A wire network of five cells at flux 1/6 per square

1 2 · ·
3 3 4 5

Equal digits mark the unit squares of one cell, and thin wires follow the cells' outlines. With f = 1/6 flux quanta per square, bound the lowest eigenvalue λ of (−i d/ds − a)², where a is the vector potential along a wire and junctions are Kirchhoff. In a superconductor, λ sets the Little–Parks shift of Tc.

Bounds are rounded outwards (lower ones down, upper ones up). Percentages come from the printed bounds.

From the picture's lower left corner, the junctions are at A(1, 2), B(0, 1), C(1, 1), D(2, 1), E(3, 1), F(2, 0), G(3, 0). A ring of length P whose flux is δ from an integer costs at least (2πδ/P)². Share out each wire's kinetic energy among rings:

cells enclosed | wires | P | flux | level | share | share×level ≥
5 | EG EG′ | 4 | 1/6 | π²/144 | 2/3 | 0.0456
1, 2 | AB AD BC CD | 6 | 1/3 | π²/81 | 1/3 | 0.0406
1, 3 | AB AC BF CD DF | 8 | 1/2 | π²/64 | 1/3 | 0.0514
2, 3 | AC AD BC BF DF | 8 | 1/2 | π²/64 | 1/3 | 0.0514
3, 4 | BC BF CD DE EG FG | 8 | 1/2 | π²/64 | 1/3 | 0.0514
4, 5 | DE DF EG′ FG | 6 | 1/3 | π²/81 | 1/3 | 0.0406

No wire's shares may exceed 1 in all, and each wire collects share×level from every ring through it. The phase θ is for later.

wire | cells beside it | ℓ | θ = 2πf∫x dy | share used | cost per probability
AB | 1 | 2 | 0 | 2/3 | 0.0406 + 0.0514 = 0.0920
AC | 1, 2 | 1 | −π/3 | 2/3 | 0.0514 + 0.0514 = 0.1028
AD | 2 | 2 | −2π/3 | 2/3 | 0.0406 + 0.0514 = 0.0920
BC | 1, 3 | 1 | 0 | 1 | 0.0406 + 0.0514 + 0.0514 = 0.1434
BF | 3 | 3 | 0 | 1 | 0.0514 + 0.0514 + 0.0514 = 0.1542
CD | 2, 3 | 1 | 0 | 1 | 0.0406 + 0.0514 + 0.0514 = 0.1434
DE | 4 | 1 | 0 | 2/3 | 0.0514 + 0.0406 = 0.0920
DF | 3, 4 | 1 | −2π/3 | 1 | 0.0514 + 0.0514 + 0.0406 = 0.1434
EG | 4, 5 | 1 | −π | 1 | 0.0456 + 0.0514 = 0.0970
EG′ | 5 | 3 | −4π/3 | 1 | 0.0456 + 0.0406 = 0.0862
FG | 4 | 1 | 0 | 2/3 | 0.0514 + 0.0406 = 0.0920

The cheapest wire bounds the whole, so λ ≥ 0.0862, set by EG′. From above, London's trial state has constant modulus. If its phase winds (0, 0, 0, 0, 0) times around the cells, its loop currents 2πj obey Kirchhoff's equations, with lengths as resistances and winding − flux as the source:

4j₁ − j₂ − j₃ = −1/6
−j₁ + 4j₂ − j₃ = −1/6
−j₁ − j₂ + 6j₃ − j₄ = −1/3
−j₃ + 4j₄ − j₅ = −1/6
−j₄ + 4j₅ = −1/6

Thus j ≈ (−0.08845, −0.08845, −0.09868, −0.08187, −0.06213), and Σj×(right side) ≈ 0.08638. Times 4π², over the total length 17, this gives λ ≤ 0.2006. The windings (0, 1, 0, 0, 0) give the next-lowest value, 0.4600.

Solving on each wire gives an exact count. The levels below k² number Σ⌊kℓ/π⌋ plus the negative pivots of the Hermitian matrix with diagonal Σ cot kℓ and off-diagonals −Σexp(iθ)/sin kℓ.

Here every kℓ is below π, so only the pivots count.

k | pivots, A to G | count
0.4025 | 4.27, 3.24, 2.64, 3.95, 3.43, 3.54, 0.00098 | 0
0.4026 | 4.27, 3.24, 2.64, 3.95, 3.43, 3.53, −0.0012 | 1

The count gives 0.162006 ≤ λ ≤ 0.162087. The rings reach 53% of that upper bound, and London's exceeds it by 24%.

The three methods at this and other fields:

flux f | rings' bound, best shares | λ | London's bound | windings
1/12 | 0.0295 | 0.0491 to 0.0492 | 0.0502 | (0, 0, 0, 0, 0)
1/6 | 0.0911 | 0.162006 to 0.162087 | 0.201 | (0, 0, 0, 0, 0)
1/4 | 0.137 | 0.208 to 0.209 | 0.223 | (0, 0, 1, 0, 0)
1/3 | 0.0978 | 0.281 to 0.282 | 0.345 | (0, 0, 1, 0, 0)
5/12 | 0.0651 | 0.298 to 0.299 | 0.497 | (0, 1, 1, 0, 1)
1/2 | 0.154 | 0.274 to 0.275 | 0.470 | (0, 1, 1, 0, 1)